Rydberg blockade on a cage of 14 corner-sharing triangles, at detuning Δ = 6

Among 21 atoms, the blockaded pairs are the path 1–2–…–21, 1–3, 1–11, 1–12, 2–6, 2–14, 3–5, 4–9, 4–10, 5–7, 6–14, 7–16, 8–16, 8–21, 9–21, 10–20, 11–20, 12–18, 13–15, 13–18, 15–17, 17–19, 19–21. No such pair may be doubly excited. In units of half the Rabi frequency, H = −Σ σˣᵢ − Δk on the allowed configurations, where k counts excited atoms and Δ = 6. Bound the lowest energy E₀.

Bounds, including those on Hψ/ψ, ⟨k⟩ and the cliques' levels, are rounded outwards (lower ones down, upper ones up). Widths come from the printed bounds.

Keeping the blockade only inside the cliques {1,11,12}, {2,3}, {4,9,10}, {5,6,7}, {8,16}, {13,14,15}, {17,18}, {19,20,21} enlarges the space, which can only lower the energy. Each clique is then a superatom whose drive grows as √size, with lowest level −(6 + √(36 + 4×3))/2 > −6.465 and −(6 + √(36 + 4×2))/2 > −6.317, so E₀ ≥ −5×6.465 − 3×6.317 = −51.276.

Off-diagonal elements are ≤ 0, so E₀ ≥ min Hψ/ψ for any ψ > 0 (Barta). The N(k) configurations with k excitations leave at most F(k) atoms free to be excited. Take ψ = 2.1ᵏ. Then Hψ/ψ (last column) is lowest for an excited set that leaves the most free:
k | N | such a set | its free atoms | F | −k/2.1 − 6k − 2.1F ≥
0 | 1 | {} | {1…21} | 21 | −44.1
1 | 21 | {1} | {4…10,13…21} | 16 | −40.08
2 | 168 | {2,5} | {8…13,15…21} | 13 | −40.26
3 | 644 | {1,4,6} | {8,13,15…21} | 9 | −38.33
4 | 1221 | {1,4,6,8} | {13,15,17,18,19,20} | 6 | −38.51
5 | 1059 | {1,4,6,8,20} | {13,15,17,18} | 4 | −40.79
6 | 326 | {1,4,6,8,13,17} | {20} | 1 | −40.96
7 | 12 | {1,4,6,8,13,17,20} | {} | 0 | −45.34
So this ψ gives E₀ ≥ −45.34. From above, ψ = 22ᵏ weights the rows by N×484ᵏ, mostly k = 6 (5.31%) and k = 7 (94.65%). The unrounded weights give ⟨k⟩ ≥ 6.946, so E₀ ≤ −(6 + 2/22)⟨k⟩ ≤ −42.30.

Now let ψ be any function of k. Barta gives E₀ ≥ −43.33 if every ratio r(k) = ψ(k+1)/ψ(k) has F(k)r(k) ≤ 43.33 − 6k − k/r(k−1). Rounding each down:
  r(0) = 43.33/21 → 2.063
  r(1) = (43.33 − 6 − 1/2.063)/16 → 2.302
  r(2) = (43.33 − 12 − 2/2.302)/13 → 2.343
  r(3) = (43.33 − 18 − 3/2.343)/9 → 2.672
  r(4) = (43.33 − 24 − 4/2.672)/6 → 2.972
  r(5) = (43.33 − 30 − 5/2.972)/4 → 2.911
  r(6) = (43.33 − 36 − 6/2.911)/1 → 5.268
and finally 43.33 − 42 − 7/5.268 ≈ 0.0012 ≥ 0. This is a tridiagonal eigenproblem with squared off-diagonals (k+1)F(k) = 21, 32, 39, 36, 30, 24, 7. Rayleigh's upper bound replaces F(k) by its mean (k+1)N(k+1)/N(k), giving 21, 2²×168/21 ≈ 32.0, 3²×644/168 ≈ 34.5, 4²×1221/644 ≈ 30.3, 5²×1059/1221 ≈ 21.7, 6²×326/1059 ≈ 11.1, 7²×12/326 ≈ 1.80.

Barta's and Rayleigh's bounds, each optimized separately, with parameters counted after symmetry and widths relative to the 1.1456 that driving provably gains below −42:
  ψ(k), from the two tridiagonal eigenvalues (7 parameters): [−43.3288, −42.3379], 86%
  a factor per excited atom (3 parameters): [−45.2488, −42.3124], 256%
  × a function of k (9 parameters): [−43.3288, −42.3410], 86%
  × a factor per free atom (12 parameters, 0.2 s): [−43.1875, −43.0368], 13%
  × second-neighbour pair factors (17 parameters, 0.1 s): [−43.1859, −43.0530], 12%
  eigenvector (all 3452 configurations): [−43.1457, −43.1456]

Eigenvectors also give E₀ ≥ −41.4438 at Δ = 5.75 and −44.8514 at 6.25. By concavity in Δ, the ground state's ⟨k⟩ lies between 4(43.1456 − 41.4438) = 6.8072 and 4(44.8514 − 43.1456) = 6.8232. So a measurement finds one of the 12 maximum independent sets with probability ≥ ⟨k⟩ − 6 ≥ 0.8072 (numerically 0.83).